Anisotropic chiral Rabi model: lowest level of a sector

A doublet (σz = ±1, σ₊ = σ₋† = |↑⟩⟨↓|) couples to untruncated oscillators a and b. In units of a's quantum,
H = a†a + b†b + 2.5σz + 0.6(aσ₊ + a†σ₋) + 0.8(b†σ₊ + bσ₋).
Enclose the lowest energy E among the states that H connects to |0,0,↑⟩ (no quanta in a, none in b).

Bounds are rounded outwards (lower ones down, upper ones up). Gaps, misses and percentage errors come from the printed numbers.

bσ₋ annihilates |0,0,↑⟩, and a†σ₋ and b†σ₊ alternately generate |0,0,↑⟩, |1,0,↓⟩, |1,1,↑⟩, |2,1,↓⟩, |2,2,↑⟩, …. In this chain d(n) = ⟨n|H|n⟩ and β(n) = ⟨n−1|H|n⟩², counting sites from 0.
|j,j,↑⟩: d(2j) = j + j + 2.5 = 2j + 2.5, β(2j) = 0.64j.
|j+1,j,↓⟩: d(2j+1) = (j+1) + j − 2.5 = 2j − 1.5, β(2j+1) = 0.36(j+1).
Thus d = 2.5, −1.5, 4.5, 0.5, 6.5, 2.5, 8.5, 4.5, … and β = 0, 0.36, 0.64, 0.72, 1.28, 1.08, 1.92, 1.44, ….

For any weight q > 0, a link can lower the energy by at most qψ(n)² + (β/q)ψ(n−1)², by a completed square. So H ≥ diag R, with R(n) = d(n) − q(n) − β(n+1)/q(n+1) and q(0) = 0. The weights q(2j) = 2j and q(2j+1) = 0.09(j+1) give
R(2j) = 2j + 2.5 − 2j − 4 = −1.5,
R(2j+1) = 2j − 1.5 − 0.09(j+1) − 0.32 = 1.91j − 1.91.
So R = −1.5, −1.91, −1.5, 0, −1.5, … and E ≥ R(1) = −1.91.

Now keep sites 0 to 4 exact. For the tail, q(2j) = 1.6j and q(2j+1) = 0.8(j+1) give
R(2j) = 2j + 2.5 − 1.6j − 0.45 = 0.4j + 2.05,
R(2j+1) = 2j − 1.5 − 0.8(j+1) − 0.4 = 1.2j − 2.7.
Beyond site 4, R(n) ≥ R(5) = −0.3 ≥ x = −1.6955, so there the pivots of H − x, eliminated inwards by p(n) = d(n) − x − β(n+1)/p(n+1), are at least q(n). From q(5) = 2.4, rounding down:
p(4): 8.1955 − 1.08/2.4 → 7.7455
p(3): 2.1955 − 1.28/7.7455 → 2.0302
p(2): 6.1955 − 0.72/2.0302 → 5.8408
p(1): 0.1955 − 0.64/5.8408 → 0.0859
p(0): 4.1955 − 0.36/0.0859 → 0.0045
All are positive, so E ≥ −1.6955. The state ψ = (14, −100, 14, −6, 1) has Σψ² = 10429 and Σdψ² = 490 − 15000 + 882 + 18 + 6.5 = −13603.5, and the links subtract 2(1400√0.36 + 1400√0.64 + 84√0.72 + 6√1.28) ≥ 4076.1, so ⟨H⟩ ≤ (−13603.5 − 4076.1)/10429 ≤ −1.6952.

The coupling lowers the level by S = d(1) − E ≈ 0.195. Each row is a separate certificate, whose pivots keep more digits than the worked ones.
last site kept | lower (pivots) | upper (chain cut there) | gap/S | time
1 | −1.99 | −1.58 | 2.1 | 3 ms
2 | −1.6972 | −1.6893 | 0.041 | 3 ms
3 | −1.6963 | −1.6949 | 0.0072 | 3 ms
4 | −1.695385 | −1.695355 | 1.5e-4 | 3 ms
5 | −1.6953732 | −1.6953714 | 9.2e-6 | 2 ms
6 | −1.695372245 | −1.695372207 | 1.9e-7 | 2 ms

The bound −1.91 misses by 110% of S, of which 10% is ⟨R⟩ − R(1) and 90% the dropped squares. Uncertified, ⟨a†a⟩ ≈ 0.984, ⟨b†b⟩ ≈ 0.0213 and ⟨σz⟩ ≈ −0.925.

Second-order perturbation theory about site 1 gives −1.5 − 0.36/4 − 0.64/6 ≈ −1.696667, which is too low by 0.66% of S.

With the couplings scaled by λ, new round weights, and the miss and S taken from each row's upper bound:
λ | bound from the least R | E | its miss/S
0.25 | −1.5260 | [−1.5123, −1.5122] | 113%
0.5 | −1.6050 | [−1.5491, −1.5490] | 114%
1.5 | −2.420 | [−1.938, −1.937] | 111%
2 | −3.080 | [−2.275, −2.274] | 104%
3 | −4.88 | [−3.27, −3.26] | 92%